Quantum free energy of scalar vibrations on the hyperoctagon lattice with two types of bond at T = 1/4

The infinite hyperoctagon lattice has sites A, B, C and D in each cell (r₁,r₂,r₃). With a bare letter meaning cell 0, the bonds of type 1 are the translates of A–C(1,0,0), A–D(0,0,−1), B–C and B–D; those of type 2 are the translates of A–B and C–D(0,1,0). Each site has one displacement u, with mass 1 and a pinning energy (1/2)u². Bonds have energy ½κ(u − u′)², with κ = 3 on type 1 and 1 on type 2. With ħ and Boltzmann's constant 1, bound W, the excess of the quantum over the classical free energy per mode.

Bounds are rounded outwards (lower ones down, upper ones up), and the gaps between them come from the printed numbers.

W is the mean of g = T ln(sinh y/y), y = 2√x, over the eigenvalues x = ω² of D, the matrix of force constants. As a sum of T ln(1 + x/ν²) over Matsubara frequencies ν, g(x) has derivatives of alternating sign. The largest absolute row sum of D is 15, so x ≤ 15, and pinning gives x ≥ 1.

Summing the squares in a row of Dᵏ gives the diagonal of D²ᵏ.
D²: 8² + 2×3² + 1² = 83; D⁴: 83² + 2×48² + 16² + 2×9² + 4×3² = 11951; D⁶: 968² + 2×663² + 229² + 2×216² + 4×72² + 2×27² + 8×9² + 2×3² = 1984775; D⁸: 11951² + 2×8928² + 2×3807² + 3232² + 4×1293² + 2×864² + 8×288² + 2×96² + 2×81² + 12×27² + 10×9² = 350562143.

For k = 0, 1, …, the moments mₖ = ⟨xᵏ⟩ begin 1, 8, 83, 968, 11951, 152408, 1984775, 26232200. The means of (15 − x)xᵏ begin 7, 37, 277, 2569, 26857, 301345. Those of (x − 1)xᵏ begin 7, 75, 885, 10983, 140457, 1832367, and with both factors 30, 240, 2292, 24288.

A Gauss, Radau or Lobatto rule replaces the spectrum by a few weighted nodes with the same moments up to order K, fixing none, one or both ends of x's range as nodes. The others are the roots of a polynomial that is orthogonal under the weight which vanishes at those ends. The rule integrates a Hermite interpolant of g, whose remainder has one sign, so rules with a node at 1 give lower bounds and the others upper bounds.
K = 1: Lobatto gives (1/2) g(1) + (1/2) g(15) ≈ 0.074 + 0.626, so W ≥ 0.700.
   Gauss gives g(8), so W ≤ 0.808.
K = 2: Radau gives (19/68) g(1) + (49/68) g(75/7) ≈ 0.0416 + 0.7160, so W ≥ 0.757.
   Radau gives (49/68) g(37/7) + (19/68) g(15) ≈ 0.429 + 0.350, so W ≤ 0.779.
K = 3: Lobatto gives (19/98) g(1) + (30/49) g(8) + (19/98) g(15) ≈ 0.0288 + 0.4945 + 0.2426, so W ≥ 0.7659.
   Gauss, from the roots of x² − 16x + 45, gives 0.5000 g(8 − √19) + 0.5000 g(8 + √19) ≈ 0.22293 + 0.54845, so W ≤ 0.7714.
K = 4: Radau, from the roots of 95x² − 1751x + 6750, gives (209/1698) g(1) + 0.46591 g(5.4905) + 0.41100 g(12.941) ≈ 0.01832 + 0.28519 + 0.46528, so W ≥ 0.7687.
   Radau, from the roots of 95x² − 1289x + 3054, gives 0.4110 g(3.059) + 0.4659 g(10.51) + (209/1698) g(15) ≈ 0.15944 + 0.45674 + 0.15403, so W ≤ 0.7703.
K = 5: Lobatto, from the roots of 5x² − 80x + 258, gives (11/122) g(1) + 0.409836 g((40 − √310)/5) + 0.409836 g((40 + √310)/5) + (11/122) g(15) ≈ 0.01342 + 0.21479 + 0.42830 + 0.11283, so W ≥ 0.76934.
   Gauss, from the roots of 19x³ − 456x² + 3089x − 5256, gives 0.32289803 g(2.5758823) + (198/559) g(8) + 0.32290 g(13.424) ≈ 0.108889 + 0.286093 + 0.374801, so W ≤ 0.76979.
K = 6: Radau, from the roots of 2387x³ − 63053x² + 494334x − 1069938, gives 0.05980 g(1) + 0.34510 g(3.5712) + 0.317654 g(9.19761) + 0.27745 g(13.646) ≈ 0.008899 + 0.151521 + 0.283486 + 0.325663, so W ≥ 0.76956.
   Radau, from the roots of 2387x³ − 51523x² + 309854x − 474990, gives 0.27745 g(2.3536) + 0.3176543 g(6.802391) + 0.345100 g(12.4288) + 0.0598001 g(15) ≈ 0.086832 + 0.228022 + 0.380007 + 0.074835, so W ≤ 0.76970.

Gaps are relative to the last row's midpoint, W ≈ 0.770, and K = 9 is skipped.
K | W ≥ | W ≤ | gap/W
6 | 0.76956 | 0.76970 | 0.018%
7 | 0.769617 | 0.769659 | 0.0055%
8 | 0.769638 | 0.769651 | 0.0017%
10 | 0.7696445 | 0.7696461 | 0.00021%
11 | 0.76964507 | 0.76964560 | 6.9×10⁻⁵%
These rules and 16 exact moments took 0.1 s. The Wigner–Kirkwood series begins 4/3 − 83/45 + 15488/2835 − 95608/4725 ≈ −15.28, with growing terms. Over a range of T, K = 8 gives:
T | W ≥ | W ≤
1 | 0.308864 | 0.308865
1/2 | 0.527449 | 0.527450
1/4 | 0.769638 | 0.769651
1/8 | 0.973639 | 0.973725
1/16 | 1.11884 | 1.11900

Doubling the mass of every A changes the moments to 1, 7, 265/4, 1427/2, 65381/8, …, and K = 11 then gives 0.69307378 ≤ W′ ≤ 0.69307444. The reduced isotopic partition-function ratio r per A has ln r = 4(W − W′)/T, so 1.225130 ≤ ln r ≤ 1.225150, where Bigeleisen and Mayer's first-order formula gives 2.67.